Order of two Bloch levels at Γ in a tetragonal lattice with space group P4bm

A particle in the infinite continuum has H = −∇² + V, with

V = 0.4 C₁ − 0.4 C₂ − 0.3 C₃
C₁ = cos z
C₂ = sin z
C₃ = sin 2x sin y cos z − sin x sin 2y cos z

The coordinates are the phases bᵢ·r of the cell's reciprocal basis, so ∇² = ∂x² + ∂y² + 1.5∂z², with energies in units of ħ²b₁²/2m. Reciprocal vectors G = (h, j, l) have integer entries, and |G|² = h² + j² + 1.5l².

At Bloch vector k = (0, 0, 0), sector A is odd under (x, y, z) → (−x + π, y + π, z) and (−y + π, −x + π, z). Sector B is even under (−y + π, −x + π, z), and odd under (−x + π, y + π, z). Bound their lowest levels, E_A and E_B, and Δ = E_B − E_A.

Bounds are rounded outwards (lower ones down, upper ones up). Percentages and bounds on Δ come from the printed numbers.

Term by term V ≥ −(0.4×1 + 0.4×1 + 0.3×2) = −1.4, and subdividing the cell proves V ≥ v = −0.951.

Sector A has symmetrized waves of kinetic energy 1, 2.5, 2.5, …, of which eight are needed.

function | kinetic energy t | mean square
f₁ = cos x + cos y | 1 | 1
f₂ = cos x cos z + cos y cos z | 2.5 | 1/2
f₃ = cos x sin z + cos y sin z | 2.5 | 1/2
f₄ = cos x cos 2z + cos y cos 2z | 7 | 1/2
f₅ = cos x sin 2z + cos y sin 2z | 7 | 1/2
f₆ = sin 3x sin y − sin x sin 3y | 10 | 1/2
f₇ = sin 3x sin y cos z − sin x sin 3y cos z | 11.5 | 1/4
f₈ = sin 3x sin y cos 2z − sin x sin 3y cos 2z | 16 | 1/4

C₁f₁ = f₂
C₂f₁ = f₃
C₃f₁ = (1/2) f₇
Vf₁ = 0.4 f₂ − 0.4 f₃ − 0.15 f₇
C₁f₂ = (1/2) f₁ + (1/2) f₄
C₂f₂ = (1/2) f₅
C₃f₂ = (1/4) f₆ + (1/4) f₈
Vf₂ = 0.2 f₁ + 0.2 f₄ − 0.2 f₅ − 0.075 f₆ − 0.075 f₈

So f₁ has energy θ = 1, and squared couplings (after normalization) w₂ = 0.4²/2 = 0.08, w₃ = 0.4²/2 = 0.08 and w₇ = 0.15²/4 = 0.005625. Orthogonal to f₁ and f₂, H ≥ t + v ≥ 2.5 − 0.951 = 1.549. So E = 0.838 is a lower bound if the Schur complement of H − E on f₁ and f₂ is nonnegative. Each other function lowers that by at most the product of its couplings over t + v − E, which leaves [[a, b], [b, c]], with
a = 0.162 − 0.08/0.711 − 0.005625/9.711 ≥ 0.0489
c = 0.831 − 0.04/5.211 − 0.0028125/8.211 − (9/6400)/14.211 ≥ 0.8228
b = 0.2
As a > 0 and ac ≥ b², E_A ≥ 0.838. From above, f₁ + u f₂ has energy (1 + 0.4 u + 1.25 u²)/(1 + 0.5 u²), and u = −0.26 gives E_A ≤ 0.949.

Sector B starts at t = 1, 2, 2.5, …, of which 14 are needed.

function | t | mean square
g₁ = cos x − cos y | 1 | 1
g₂ = sin x sin y | 2 | 1/4
g₃ = cos x cos z − cos y cos z | 2.5 | 1/2
g₄ = cos x sin z − cos y sin z | 2.5 | 1/2
g₅ = sin x sin y cos z | 3.5 | 1/8
g₆ = cos x cos 2z − cos y cos 2z | 7 | 1/2
g₇ = cos x sin 2z − cos y sin 2z | 7 | 1/2
g₈ = sin 2x sin 2y | 8 | 1/4
g₉ = sin x sin y cos 2z | 8 | 1/8
g₁₀ = sin 2x sin 2y cos z | 9.5 | 1/8
g₁₁ = sin 3x sin y + sin x sin 3y | 10 | 1/2
g₁₂ = sin 3x sin y cos z + sin x sin 3y cos z | 11.5 | 1/4
g₁₃ = sin 2x sin 2y cos 2z | 14 | 1/8
g₁₄ = sin 3x sin y cos 2z + sin x sin 3y cos 2z | 16 | 1/4

C₁g₁ = g₃
C₂g₁ = g₄
C₃g₁ = g₅ − g₁₀ + (1/2) g₁₂
Vg₁ = 0.4 g₃ − 0.4 g₄ − 0.3 g₅ + 0.3 g₁₀ − 0.15 g₁₂
C₁g₃ = (1/2) g₁ + (1/2) g₆
C₂g₃ = (1/2) g₇
C₃g₃ = (1/2) g₂ − (1/2) g₈ + (1/2) g₉ + (1/4) g₁₁ − (1/2) g₁₃ + (1/4) g₁₄
Vg₃ = 0.2 g₁ − 0.15 g₂ + 0.2 g₆ − 0.2 g₇ + 0.15 g₈ − 0.15 g₉ − 0.075 g₁₁ + 0.15 g₁₃ − 0.075 g₁₄

Here θ = 1, and w₃ = 0.4²/2 = 0.08, w₄ = 0.4²/2 = 0.08, w₅ = 0.3²/8 = 0.01125, w₁₀ = 0.3²/8 = 0.01125 and w₁₂ = 0.15²/4 = 0.005625. Keeping g₁ and g₃, with E = 0.83 below 2 − 0.951:
a = 0.17 − 0.08/0.719 − 0.01125/1.719 − 0.01125/7.719 − 0.005625/9.719 ≥ 0.0501
c = 0.835 − 0.005625/0.219 − 0.04/5.219 − 0.0084375/6.219 − 0.0028125/8.219 − 0.0028125/12.219 − (9/6400)/14.219 ≥ 0.7996
b = 0.2
As a > 0 and ac ≥ b², E_B ≥ 0.83. From above, g₁ + u g₃ has energy (1 + 0.4 u + 1.25 u²)/(1 + 0.5 u²), and u = −0.26 gives E_B ≤ 0.949.

So far −0.119 ≤ Δ ≤ 0.111, which leaves the order open. Now let P project on a sector's n functions of least kinetic energy, listed above or not. Ritz's upper bound ignores the rest. Schur's lower bound keeps the couplings to them, but lowers V to −0.951 among them. Aronszajn's lowers W = V + 0.951 ≥ 0 to WP(PWP)⁻¹PW, and also bounds the second level, which Temple's inequality needs.

sector | n | Ritz (upper) | Schur | Aronszajn | Temple | (upper − best lower)/splitting | time
A | 1 | 1.00 | 0.78 | 0.82 | 0.69 | 2823% | 4 ms
A | 3 | 0.9001 | 0.8984 | 0.8985 | 0.8934 | 25% | 3 ms
A | 8 | 0.89923 | 0.89864 | 0.89864 | 0.89566 | 9.3% | 5 ms
A | 21 | 0.898699 | 0.898682 | 0.898683 | 0.898557 | 0.25% | 5 ms
A | 48 | 0.89868388 | 0.89868385 | 0.89868385 | 0.89868357 | 0.00047% | 10 ms
B | 1 | 1.00 | 0.78 | 0.81 | −2.84 | 2980% | 4 ms
B | 4 | 0.8997 | 0.8893 | 0.8899 | 0.8629 | 154% | 4 ms
B | 9 | 0.8952 | 0.8919 | 0.8920 | 0.8722 | 50% | 4 ms
B | 20 | 0.89287 | 0.89225 | 0.89226 | 0.88675 | 9.6% | 6 ms
B | 45 | 0.89230878 | 0.89230846 | 0.89230846 | 0.89230165 | 0.0050% | 11 ms
B | 101 | 0.89230848 | 0.89230847 | 0.89230847 | 0.89230838 | 0.00016% | 29 ms

Hence −0.00637541 ≤ Δ ≤ −0.00637537, and B is lower. Among all the levels at this k (uncertified), E_A is band 5.

First-order perturbation theory gives Δ = 0, missing the splitting. Second order gives 1 − 0.16/1.5 − 0.005625/10.5 ≈ 0.89280 for A, which is provably too low, by about 92% of |Δ|. For B it gives 1 − 0.16/1.5 − 0.01125/2.5 − 0.01125/8.5 − 0.005625/10.5 ≈ 0.88697, which is provably too low, by about 84% of |Δ|.

Against E_A ≈ 0.8986839, at n = 8 the Ritz value, 0.8992231, is 0.0005392 too high and the Schur bound, 0.8986414, is 0.0000425 too low. The omitted part of the state has mean kinetic energy 12 and mean potential −0.20 (uncertified), where the bound assumes −0.951. Giving every omitted function the least of their kinetic energies, 9, makes the Schur bound 0.8984345, which multiplies its error by 5.9. Using the floor −1.4 instead makes the Schur bound 0.8986130, which multiplies its error by 1.7.